Band bottom of a centred rectangular array of quantum dots with plane group cm

A particle in the infinite continuum has H = −∇²/(4π²) + V. The cell is spanned by perpendicular vectors of lengths 1 and 0.8, with the extra translation (1/2, 1/2). With centres in fractional coordinates, V = −8 in a disc of radius 0.05 centred at (0, 0.3); V = −8 in discs of radius 0.07 centred at (1/4, 0.4) and (1/4, 0.9); and V = 0 elsewhere. Bound its least energy E₀.

Bounds are rounded outwards (lower ones down, upper ones up), and each term in a sum's upper bound is rounded up. Percentage widths come from the printed numbers.

The discs fill f = 2×π×0.05²/0.8 ≈ 0.019635 and 4×π×0.07²/0.8 ≈ 0.076969 of the cell. So ⟨V⟩ ≈ −0.77283, its variance is σ² ≈ 5.585, and −8 ≤ E₀ ≤ −0.772. Wave vectors are listed in the reciprocal basis, so exp(2πi G·r) is periodic for integers G = (h, j) with h + j even, and |G|² = h² + 1.5625j². The ground state is periodic, and every wave but the constant has kinetic energy t = |G|² ≥ 2.5625. Temple's bound fails, since 2.5625 − 8 doesn't exceed ⟨V⟩. Capping all those t at 2.5625 lowers H to 2.5625 + V minus 2.5625 times the projector on the constant. So E is a lower bound if 2.5625 + V − E is positive, with harmonic mean at least 2.5625. At E = −5.781 that mean is 1/(0.019635/0.3435 + 0.076969/0.3435 + 0.903396/8.3435) ≈ 2.5673.

The Fourier coefficients are V(G) = Σ V f F S, where F = 2J₁(x)/x at x = 2π|G| × radius, and S is the mean of exp(−2πi G·r) over the centres. Let w sum |V(G)|² over a set of equivalent G, so that by Parseval the w total σ². Off the constant, H ≥ t − 8, so by the Schur complement any E below −5.4375 with Σ w/(t − 8 − E) ≤ ⟨V⟩ − E is a lower bound. Try E = −5.461, with F and w calculated from unrounded values:

G | count | t | x | F | S | w | w/(t − 2.539) ≤
(1, 1) | 4 | 2.5625 | 0.50, 0.70 | 0.969, 0.939 | −0.309 − 0.951i, 0 | 0.092618 | 3.9412
(2, 0) | 2 | 4 | 0.63, 0.88 | 0.951, 0.906 | 1, −1 | 0.33396 | 0.2286
(0, 2) | 2 | 6.25 | 0.79, 1.10 | 0.925, 0.856 | −0.809 + 0.588i, 0.309 + 0.951i | 0.69291 | 0.1868
(2, 2) | 4 | 10.25 | 1.01, 1.41 | 0.879, 0.772 | −0.809 + 0.588i, −0.309 − 0.951i | 0.81745 | 0.1061
(3, 1) | 4 | 10.5625 | 1.02, 1.43 | 0.875, 0.765 | −0.309 − 0.951i, 0 | 0.07560 | 0.0095
(1, 3) | 4 | 15.0625 | 1.22, 1.71 | 0.825, 0.677 | 0.809 + 0.588i, 0 | 0.06723 | 0.0054
(4, 0) | 2 | 16 | 1.26, 1.76 | 0.815, 0.660 | 1, 1 | 0.57114 | 0.0425
(4, 2) | 4 | 22.25 | 1.48, 2.07 | 0.749, 0.550 | −0.809 + 0.588i, 0.309 + 0.951i | 0.61328 | 0.0312

The remaining 2.321, or 42% of σ², has t ≥ 23.0625 and adds at most 0.1131. The total, 4.6644, is under ⟨V⟩ − E ≥ 4.6881, so E₀ ≥ −5.461, which beats −5.781.

Now keep all waves below t = Λ, and write [g] for a function's matrix in them. Schur's bound subtracts ([V²] − [V]²)/(Λ − 8 − E) from [V]. Capping the kinetic energy at Λ replaces [V] by [1/(Λ + V − E)]⁻¹ − Λ + E, since a positive g is at least [1/g]⁻¹. Either way, E is a lower bound if t plus that matrix has no eigenvalue below E.

waves | Λ | Ritz (upper) | Schur | capped | width/(⟨V⟩ − E₀) | time
1 | 2.56 | −0.77 | −6.43 | −5.79 | 711% | 5 ms
9 | 10.25 | −1.03 | −2.82 | −2.29 | 178% | 5 ms
23 | 22.25 | −1.28 | −1.76 | −1.66 | 54% | 7 ms
67 | 56.25 | −1.460 | −1.522 | −1.516 | 7.9% | 18 ms
199 | 160 | −1.475 | −1.488 | −1.488 | 1.8% | 0.1 s
593 | 478 | −1.4793 | −1.4814 | −1.4814 | 0.30% | 3.1 s

So −1.4814 ≤ E₀ ≤ −1.4793. The table's percentages take ⟨V⟩ − E₀ as 0.70647. From 67 waves on, the width falls about as Λ^−1.5. The Ritz state has kinetic energy 1.1, and 2.6% and 29% of its weight in the two sets of discs, which fill 2.0% and 7.7%.

Second-order perturbation theory has Σw/t ≈ 0.03614 + 0.08349 + 0.11087 + 0.07975 + 0.00716 + 0.00446 + 0.03570 + 0.02756, plus at most 0.1007. Its energy, in [−1.259, −1.157], is provably too high.

At other strengths:

V scaled by | ⟨V⟩ | capped, one wave | E₀ from 199 waves
−1 | 0.773 | 0.190 | [0.4861, 0.4886]
0.25 | −0.193 | −0.477 | [−0.2236, −0.2231]
1 | −0.773 | −5.781 | [−1.488, −1.475]
4 | −3.091 | −29.705 | [−17.78, −17.54]